Testing the correlations of five spins 3/2

Let Cᵢⱼ = 4⟨Sᵢ·Sⱼ⟩, with ħ = 1. Does any state have these values?
  (a) C₁₂ = 0, C₁₃ = 0, C₁₄ = −3, C₁₅ = −12, C₂₃ = −4.5, C₂₄ = −7.5, C₂₅ = 0, C₃₄ = 0, C₃₅ = −3, C₄₅ = 0
  (b) C₁₂ = −6.5, C₁₃ = −2, C₁₄ = −1.5, C₁₅ = −4.5, C₂₃ = −2, C₂₄ = −7.5, C₂₅ = −5.5, C₃₄ = −12, C₃₅ = −2, C₄₅ = −2
  (c) C₁₂ = −6.9, C₁₃ = −3.1, C₁₄ = −8.9, C₁₅ = 4.9, C₂₃ = −8.4, C₂₄ = 5.4, C₂₅ = −6.4, C₃₄ = −8.9, C₃₅ = 4.9, C₄₅ = −14.4

(a) Each lies in a pair's range, [−15, 9]. The total spin S of a group fixes Σ Sᵢ·Sⱼ over its pairs at [S(S+1) − Σ s(s+1)]/2, and two groups with largest spins a ≥ b have a scalar product of at least −b(a + 1). So sums of C have floors, which the tables test on each group of sites.

For three sites, the sum over all pairs is at least 4·(3/4 − 3·(15/4))/2, at S = 1/2. The sum from each site in turn to the rest, such as C₁₂ + C₁₃, is at least 4·(−3/2)·4.
sites | all pairs ≥ −21 | each site with the rest ≥ −24
1 2 3 | −4.5 | 0, −4.5, −4.5
1 2 4 | −10.5 | −3, −7.5, −10.5
1 2 5 | −12 | −12, 0, −12
1 3 4 | −3 | −3, 0, −3
1 3 5 | −15 | −12, −3, −15
1 4 5 | −15 | −15, −3, −12
2 3 4 | −12 | −12, −4.5, −7.5
2 3 5 | −7.5 | −4.5, −7.5, −3
2 4 5 | −7.5 | −7.5, −7.5, 0
3 4 5 | −3 | −3, 0, −3

For four sites, the sum over all pairs is at least 4·(0 − 4·(15/4))/2, at S = 0. The sum from each site in turn to the rest, such as C₁₂ + C₁₃ + C₁₄, is at least 4·(−3/2)·(11/2). The three ways of splitting them into two pairs give sums such as C₁₃ + C₁₄ + C₂₃ + C₂₄, of at least 4·(−3)·4.
sites | all pairs ≥ −30 | each site with the rest ≥ −33 | two against two ≥ −48
1 2 3 4 | −15 | −3, −12, −4.5, −10.5 | −15, −7.5, −7.5
1 2 3 5 | −19.5 | −12, −4.5, −7.5, −15 | −16.5, −19.5, −3
1 2 4 5 | −22.5 | −15, −7.5, −10.5, −12 | −22.5, −19.5, −3
1 3 4 5 | −18 | −15, −3, −3, −15 | −18, −12, −6
2 3 4 5 | −15 | −12, −7.5, −7.5, −3 | −10.5, −4.5, −15

For five sites, the sum over all pairs is at least 4·(3/4 − 5·(15/4))/2, at S = 1/2. The sum from each site in turn to the rest, such as C₁₂ + C₁₃ + C₁₄ + C₁₅, is at least 4·(−3/2)·7.
sites | all pairs ≥ −36 | each site with the rest ≥ −42
1 2 3 4 5 | −30 | −15, −12, −7.5, −10.5, −15

All pass, which alone proves nothing. They belong to the mixture of 50% (1,5)(2,4)↑₃, 30% (1,5)(2,3)↑₄ and 20% (1,4)(3,5)↑₂, where (i,j) is a singlet and an arrow a fully polarized spin.

(b) Each lies in a pair's range, [−15, 9].

sites | all pairs ≥ −21 | each site with the rest ≥ −24
1 2 3 | −10.5 | −8.5, −8.5, −4
1 2 4 | −15.5 | −8, −14, −9
1 2 5 | −16.5 | −11, −12, −10
1 3 4 | −15.5 | −3.5, −14, −13.5
1 3 5 | −8.5 | −6.5, −4, −6.5
1 4 5 | −8 | −6, −3.5, −6.5
2 3 4 | −21.5 | −9.5, −14, −19.5
2 3 5 | −9.5 | −7.5, −4, −7.5
2 4 5 | −15 | −13, −9.5, −7.5
3 4 5 | −16 | −14, −14, −4

So no state has them: C₂₃ + C₂₄ + C₃₄ = −2 − 7.5 − 12 = −21.5 is 2.4% beyond its floor.

(c) Each lies in a pair's range, [−15, 9].

sites | all pairs ≥ −21 | each site with the rest ≥ −24
1 2 3 | −18.4 | −10, −15.3, −11.5
1 2 4 | −10.4 | −15.8, −1.5, −3.5
1 2 5 | −8.4 | −2, −13.3, −1.5
1 3 4 | −20.9 | −12, −12, −17.8
1 3 5 | 6.7 | 1.8, 1.8, 9.8
1 4 5 | −18.4 | −4, −23.3, −9.5
2 3 4 | −11.9 | −3, −17.3, −3.5
2 3 5 | −9.9 | −14.8, −3.5, −1.5
2 4 5 | −15.4 | −1, −9, −20.8
3 4 5 | −18.4 | −4, −23.3, −9.5

For four sites, the sum over all pairs is at least 4·(0 − 4·(15/4))/2, at S = 0. The sum from each site in turn to the rest, such as C₁₂ + C₁₃ + C₁₄, is at least 4·(−3/2)·(11/2). The three ways of splitting them into two pairs give sums such as C₁₃ + C₁₄ + C₂₃ + C₂₄, of at least 4·(−3)·4.
sites | all pairs ≥ −30 | each site with the rest ≥ −33 | two against two ≥ −48
1 2 3 4 | −30.8 | −18.9, −9.9, −20.4, −12.4 | −15, −33.1, −13.5
1 2 3 5 | −15 | −5.1, −21.7, −6.6, 3.4 | −13, −5.5, −11.5
1 2 4 5 | −26.3 | −10.9, −7.9, −17.9, −15.9 | −5, −11, −36.6
1 3 4 5 | −25.5 | −7.1, −7.1, −32.2, −4.6 | −8, −21.5, −21.5
2 3 4 5 | −27.8 | −9.4, −12.4, −17.9, −15.9 | −5, −38.1, −12.5

So no state has them: C₁₂ + C₁₃ + C₁₄ + C₂₃ + C₂₄ + C₃₄ = −6.9 − 3.1 − 8.9 − 8.4 + 5.4 − 8.9 = −30.8 is 2.7% beyond its floor.